Levels of the one-dimensional well sech²(x) + 2 sech⁴(x), from integrals of the potential

On the whole line, H = −d²/dx² − g v(x), with v = sech²(x) + 2 sech⁴(x). Write its levels as −κ², with κ₁ > κ₂ > …. Bound κ₁ for g = 0.15, 0.4, 1, 2, 4 and 10, using only integrals of v and its derivatives. Relative errors are in brackets.

Bounds are rounded outwards (lower ones down, upper ones up). Percentages come from the printed numbers.

The Faddeev–Zakharov trace identities say that Σκ = I₁ + m₀, Σκ³ = I₃ − 3m₂, Σκ⁵ = I₅ + 5m₄ and Σκ⁷ = I₇ − 7m₆. The I are the Korteweg–de Vries integrals below, and mₙ = −∫₀^∞ kⁿ ln|t(k)| dk/π, where t is the transmission amplitude. Since |t| ≤ 1, the mₙ are moments of a positive measure, and dropping them gives bounds that alternate in direction.

Here v′ = −2(1 + 4 sech²(x)) tanh(x) sech²(x) and v″ = 2(−1 + 3 tanh²(x) − 4 sech²(x) + 20 sech²(x) tanh²(x)) sech²(x). Over the whole line, and enclosed in interval arithmetic,
∫v = 14/3 ≈ 4.666667
∫v² = 324/35 ≈ 9.257143
∫v³ = 76976/3465 ≈ 22.215296
∫v⁴ = 514912/9009 ≈ 57.15529
∫v′² = 112/9 ≈ 12.444444
∫vv′² = 192832/9009 ≈ 21.404373
∫v″² = 29888/495 ≈ 60.37980

I₁ = (1/4)∫gv ≈ 1.166667g
I₃ = (3/16)∫g²v² ≈ 1.735714g²
I₅ = (5/32)∫(g³v³ − g²v′²/2) ≈ 3.471140g³ − 0.9722222g²
I₇ = (35/256)∫(g⁴v⁴ − 2g³vv′² + g²v″²/5) ≈ 7.814200g⁴ − 5.852758g³ + 1.651010g²

For g ≤ 1 there is exactly one level: I₁ > 0 requires one, a wall at x = 0 removes at most one, and a validated node count finds none on either side of it. So κ₁ lies above I₁ and I₅^(1/5) (if I₅ > 0), and below I₃^(1/3) and I₇^(1/7). Cauchy–Schwarz does better: m₂² ≤ m₀m₄ raises the lower bound, and m₄² ≤ m₂m₆ lowers the upper one. Errors are measured from the middle of the node count's interval.
- g = 0.15: the four integrals are about 0.175000, 0.0390536, −0.0101599 and 0.0213506. So κ₁ is above 0.175 (39%), and below 0.340 (19%) and 0.578 (102%). Cauchy–Schwarz leaves 0.217 (24%) to 0.318 (11%), and node counting gives 0.2854 < κ₁ < 0.2855.
- g = 0.4: the four integrals are about 0.466667, 0.277714, 0.0665974 and 0.0896286. So κ₁ is above 0.466 (25%) and 0.581 (7.1%), and below 0.653 (4.5%) and 0.709 (13%). Cauchy–Schwarz leaves 0.603 (3.5%) to 0.6343 (1.5%), and node counting gives 0.62517 < κ₁ < 0.62518.
- g = 1: the four integrals are about 1.16667, 1.73571, 2.49892 and 3.61245. So κ₁ is above 1.166 (2.9%) and 1.20102 (0.017%), and below 1.20179 (0.047%) and 1.20140 (0.015%). Cauchy–Schwarz leaves 1.20103 (0.016%) to 1.201272 (0.0040%), and node counting gives 1.201223 < κ₁ < 1.201224.

With any number of levels, κ₁³ ≤ I₃, κ₁⁷ ≤ I₇ and κ₁² ≥ I₅/I₃. If κ₁³ has to exceed I₃/2, then κ₁⁵ + (I₃ − κ₁³)^(5/3) ≥ I₅ is stronger.
- g = 2: the four integrals are about 2.33333, 6.94286, 23.8802 and 84.8092. So κ₁ is below 1.908 (1.2%) and 1.88579 (0.014%), and above 1.854 (1.7%) and 1.88473 (0.042%). As I₁ exceeds the best upper bound, there are at least two levels. Node counting gives 1.885520 < κ₁ < 1.885521, and numerically κ ≈ 1.8855 and 0.59516, whose cubes make up 99.6% of I₃.
- g = 4: the four integrals are about 4.66667, 27.7714, 206.597 and 1652.27. So κ₁ is below 3.03 (5.4%) and 2.8823 (0.22%), and above 2.72 (5.4%) and 2.87526 (0.028%). As I₁ exceeds the best upper bound, there are at least two levels. Node counting gives 2.876076 < κ₁ < 2.876077, and numerically κ ≈ 2.8761, 1.5789 and 0.32095, whose cubes make up 99.96% of I₃.
- g = 10: the four integrals are about 11.6667, 173.571, 3373.92 and 72454.3. So κ₁ is below 5.58 (15%) and 4.947 (1.6%), and above 4.40 (9.6%). As I₁ exceeds twice the best upper bound, there are at least three levels. Node counting gives 4.8677 < κ₁ < 4.8678, and numerically κ ≈ 4.868, 3.569, 2.271 and 1.010, whose cubes make up all but at most 0.01% of I₃.